Stability against breakup of p K⁺ π⁻ μ⁻

Four point charges move in continuous three-dimensional space, with H = Σ pᵢ²/2mᵢ + Σᵢ<ⱼ qᵢqⱼ/rᵢⱼ and ħ = 1. Particles 1 to 4 are p, K⁺, π⁻, μ⁻, with charges +1, +1, −1, −1 and masses 8.88, 4.672, 1.321, 1 in muon masses, so that energies are in muonic hartree. Only Coulomb forces act, and nothing decays. E is the bottom of the spectrum, at zero total momentum. Labels such as 13 name groups of particles. Is there a bound state, and by how much?

All bounds are rounded outwards (lower ones down, upper ones up), with T and the required −V rounded up. Percentages come from the printed numbers and, except the first trial function's, are rounded down.

By the HVZ theorem the continuum starts at the lowest breakup into two fragments. A trial energy proves binding only against lower bounds on those. A fragment with no attraction counts as 0, and a pair with attraction −g/r and ν = 1/mᵢ + 1/mⱼ has −g²/(2ν). Triples are bounded below by a verified local energy (Barta) or by their pairs. Upper bounds come from Gaussians or from their own breakups. Rounded outwards:
13 (p π⁻): g = 1, ν = 1/8.88 + 1/1.321, energy [−0.57497, −0.57496]
14 (p μ⁻): g = 1, ν = 1/8.88 + 1, energy [−0.44940, −0.44939]
23 (K⁺ π⁻): g = 1, ν = 1/4.672 + 1/1.321, energy [−0.51492, −0.51491]
24 (K⁺ μ⁻): g = 1, ν = 1/4.672 + 1, energy [−0.41185, −0.41184]
123 (p K⁺ π⁻): [−0.59845, −0.59405], at least 3.3% below its pair 13
124 (p K⁺ μ⁻): [−0.47329, −0.47122], at least 4.8% below its pair 14
134 (p π⁻ μ⁻): [−0.57663, −0.57496], not shown to be below its pair 13
234 (K⁺ π⁻ μ⁻): [−0.51646, −0.51491], not shown to be below its pair 23

The breakups are:
fragments | their charges | energy
13 + 24 | 0, 0 | [−0.98682, −0.98680]
14 + 23 | 0, 0 | [−0.96432, −0.96430]
123 + 4 | +1, −1 | [−0.59845, −0.59405]
134 + 2 | −1, +1 | [−0.57663, −0.57496]
234 + 1 | −1, +1 | [−0.51646, −0.51491]
124 + 3 | +1, −1 | [−0.47329, −0.47122]
12 + 34 | +2, −2 | 0
The lowest is 13 + 24.

A first trial function is exp(−Σ aᵢⱼrᵢⱼ²), with a₁₃ = 0.37, a₁₄ = 0.0015, a₂₃ = 0.0020, a₂₄ = 0.19 and the rest zero. Its kinetic energy is (3/2)Σaν ≈ (3/2)(0.37 × 0.8696 + 0.0015 × 1.113 + 0.0020 × 0.9710 + 0.19 × 1.214) ≈ 0.834. Each ⟨1/r⟩ is √(8/(πΩ)), where Ω is the pair's resistance in a network of conductances aᵢⱼ: Ω₁₂ = 287.6, Ω₁₃ = 2.696, Ω₁₄ = 288.3, Ω₂₃ = 287.2, Ω₂₄ = 5.240, Ω₃₄ = 287.9. The potential energy is 0.09410 − 0.9719 − 0.09398 − 0.09416 − 0.6971 + 0.09405 ≈ −1.669. The total, about −0.835, is 15% short of −0.98682.

Sums of such Gaussians, with every aᵢⱼ locally optimized as a random search adds terms, under a growing cap on their widths, give in ball arithmetic the upper bounds U. Margins are relative, and rounded down.
Gaussians | U | margin below −0.98682 | seconds
1 | −0.834 | −15.5% | 0.07
3 | −0.953 | −3.43% | 0.2
8 | −0.989 | 0.220% | 0.6
20 | −1.02356 | 3.72% | 1.2
60 | −1.03305 | 4.68% | 2.9
200 | −1.03413 | 4.79% | 12
With one Gaussian, this search didn't improve on the function above.

U first passes −0.98682 with eight Gaussians. The system is bound, by at least 0.0473. A separate splitting of H into triples gives E ≥ −1.2169, so the binding energy is at most 0.231.

In the last trial state (⟨1/r⟩ is rounded so as to raise the energy, and ⟨r⟩ is uncertified):
pairs | qᵢqⱼ | ⟨1/r⟩ | ⟨r⟩ | ⟨r⟩ of the pair alone
12 | +1 | 0.51113 | 2.38 | –
13 | −1 | 0.91030 | 1.74 | 1.30
14 | −1 | 0.68428 | 2.24 | 1.67
23 | −1 | 0.75391 | 2.07 | 1.46
24 | −1 | 0.69373 | 2.15 | 1.82
34 | +1 | 0.46286 | 2.82 | –
Its potential energy is thus V ≤ −2.0682, and its kinetic energy is found to be T ≤ 0.67630/m₁ + 0.52153/m₂ + 0.61807/m₃ + 0.37847/m₄. For other masses the same state, best dilated, gives E ≤ −V²/(4T). That proves binding if it's below each breakup whose fragments don't have opposite charges, since a 1/r tail binds any that do. For example:
change | T | E ≤ | those breakups ≥ | verdict
m₁ × 0.8 | 1.0532 | −1.0153 | −0.9688 (13 + 24) | bound
m₁ × 1.25 | 1.0190 | −1.0494 | −1.0022 (13 + 24) | bound
m₂ × 0.8 | 1.0621 | −1.0068 | −0.9695 (13 + 24) | bound
m₂ × 1.25 | 1.0119 | −1.0567 | −1.0019 (13 + 24) | bound
m₃ × 0.8 | 1.1512 | −0.9289 | −0.8841 (13 + 24) | bound
m₃ × 1.25 | 0.94057 | −1.1369 | −1.1081 (13 + 24) | bound
m₄ × 0.8 | 1.1288 | −0.9473 | −0.9165 (13 + 24) | bound
m₄ × 1.25 | 0.95845 | −1.1157 | −1.0681 (13 + 24) | bound
At the original masses it's enough that −V ≥ 2.0205 > √(4 × 1.0342 × 0.98682). The repulsions add up to at most 0.9740 and can only raise thresholds, so they could all be 4.8% stronger.

Suppose that only one level of the trial state's symmetry lay below ρ = −0.98682, which isn't proved. With the state's variance of 0.0462 and ρ − U ≥ 0.0473, Temple's inequality would give E ≥ −1.034132 − 0.0462/0.0473 ≥ −2.011, no better than −1.2169. A further calculation, which weights the residual by the inverse kinetic energy (Lehmann and Goerisch), would give −1.03734. Without the hypothesis, this shows only that some level lies between that value and ρ.